A waveguide of width 3 with three bulges

x | 0 | 2 | 5 | 7 | 13 | 14 | 20 | 21 | 23 | 27 | 29
ceiling | 3 | 5 | 6 | 5 | 4 | 4 | 5 | 6 | 4 | 6 | 4
floor | 0 | 1 | 2 | 2 | 1 | −1 | −1 | 0 | 1 | 2 | 1

Two hard walls run straight between these heights, and level beyond them. Bound the eigenvalues λₙ of −∇² below the continuum.

Bounds are rounded outwards (lower ones down, upper ones up), and all levels with the potential V are rounded down. Gaps and percentages come from the printed numbers, and those over 300% keep two significant digits.

The continuum's edge is π²/9 = 1.096623. A cross-section of width w costs at least V = π²/w², so the lowest level of −f″ + Vf is a lower bound. Trial states f(x) times the local transverse ground state instead see W = V + (π²(a² + ab + b²)/3 + (a − b)²/4)/w², where a and b are the floor's and ceiling's slopes. So every level of −f″ + Wf is an upper bound (Born–Huang).

x | w | a, b | Ww²
0 to 2 | 3 to 4 | 1/2, 1 | 19π²/12 + 1/16 = 15.69
2 to 5 | 4 | 1/3, 1/3 | 10π²/9 = 10.97
5 to 7 | 4 to 3 | 0, −1/2 | 13π²/12 + 1/16 = 10.75
7 to 13 | 3 | −1/6, −1/6 | 37π²/36 = 10.14
13 to 14 | 3 to 5 | −2, 0 | 7π²/3 + 1 = 24.03
14 to 20 | 5 to 6 | 0, 1/6 | 109π²/108 + 1/144 = 9.968
20 to 21 | 6 | 1, 1 | 2π² = 19.74
21 to 23 | 6 to 3 | 1/2, −1 | 5π²/4 + 9/16 = 12.90
23 to 27 | 3 to 4 | 1/4, 1/2 | 55π²/48 + 1/64 = 11.32
27 to 29 | 4 to 3 | −1/2, −1 | 19π²/12 + 1/16 = 15.69

At the energy edge − κ², the solution that decays on the left starts with f′/f = κ. By Sturm, a level lies lower exactly if f has a node or ends with f′/f < −κ. In unit steps, integrate with each step's least V at κ = 0.86, and with its largest W at κ = 0.79. The integration carries unrounded values.

to x | w there | least V | f′/f | largest W | f′/f
1 | 7/2 | 0.806 | 0.715 | 1.743 | 1.086
2 | 4 | 0.617 | 0.575 | 1.281 | 0.928
3 | 4 | 0.617 | 0.532 | 0.685 | 0.603
4 | 4 | 0.617 | 0.518 | 0.685 | 0.513
5 | 4 | 0.617 | 0.513 | 0.685 | 0.481
6 | 7/2 | 0.617 | 0.511 | 0.878 | 0.589
7 | 3 | 0.806 | 0.624 | 1.195 | 0.795
8 | 3 | 1.097 | 0.812 | 1.127 | 0.806
9 | 3 | 1.097 | 0.851 | 1.127 | 0.809
10 | 3 | 1.097 | 0.858 | 1.127 | 0.809
11 | 3 | 1.097 | 0.860 | 1.127 | 0.809
12 | 3 | 1.097 | 0.860 | 1.127 | 0.809
13 | 3 | 1.097 | 0.860 | 1.127 | 0.809
14 | 5 | 0.395 | 0.485 | 2.670 | 1.438
15 | 31/6 | 0.370 | 0.336 | 0.399 | 0.551
16 | 16/3 | 0.347 | 0.244 | 0.373 | 0.285
17 | 11/2 | 0.326 | 0.171 | 0.350 | 0.122
18 | 17/3 | 0.307 | 0.102 | 0.330 | −0.025
19 | 35/6 | 0.290 | 0.031 | 0.310 | −0.202
20 | 6 | 0.274 | −0.053 | 0.293 | −0.501
21 | 6 | 0.274 | −0.146 | 0.548 | −0.835
22 | 9/2 | 0.274 | −0.272 | 0.637 | −3.259
23 | 3 | 0.487 | −0.200 | 1.433 | node
24 | 13/4 | 0.934 | 0.346 | 1.258 | –
25 | 7/2 | 0.806 | 0.566 | 1.072 | –
26 | 15/4 | 0.702 | 0.581 | 0.924 | –
27 | 4 | 0.617 | 0.534 | 0.805 | –
28 | 7/2 | 0.617 | 0.518 | 1.281 | –
29 | 3 | 0.806 | 0.627 | 1.743 | –

The first ends above −0.86 with no node, so no level is below 0.3570. The second has a node, so λ₁ ≤ 0.4726. These and finer steps give these levels, where with V only the first is a bound:

step | levels with V | with W
1 | 0.3728, 0.5834, 0.7391, 0.8039, 0.9187, 1.0293 | 0.4642, 0.8344, 0.9256
1/4 | 0.3876, 0.6197, 0.7612, 0.8514, 0.9691, 1.0688 | 0.4450, 0.7695, 0.8889, 1.0666
1/32 | 0.3924, 0.6320, 0.7686, 0.8670, 0.9867, 1.0797 | 0.4402, 0.7537, 0.8798, 1.0441

Cutting off a lead 1.5 widths down with a Robin wall of coefficient κ leaves a tail that costs at least its threshold minus κ². So λₙ is at least the smaller of that and the cut region's n-th level, which finite elements bound by Lehmann–Goerisch. The same functions, with tails that decay at the rate κ, give upper bounds. Binding is the edge minus the upper bound.

n | κ | lower | upper | binding/edge | gap/binding
1 | 0.823 | 0.419143 | 0.419145 | 61.8% | 0.00030%
2 | 0.636 | 0.691975 | 0.691980 | 36.9% | 0.0012%
3 | 0.4871 | 0.859254 | 0.859256 | 21.6% | 0.00084%
4 | 0.3421 | 0.979515 | 0.979534 | 10.7% | 0.016%
5 | 0.1492 | 1.07432 | 1.07435 | 2.03% | 0.13%

Neumann cuts at x = 0 and 29 leave level 6 at or above 1.179, so exactly five levels lie below the edge. Of the binding energies of the first five, in steps of 1/32, V gives 104%, 115%, 138%, 196% and 490%, and W gives 97%, 85%, 91%, 45% and nothing. The stepped V also has one spurious level.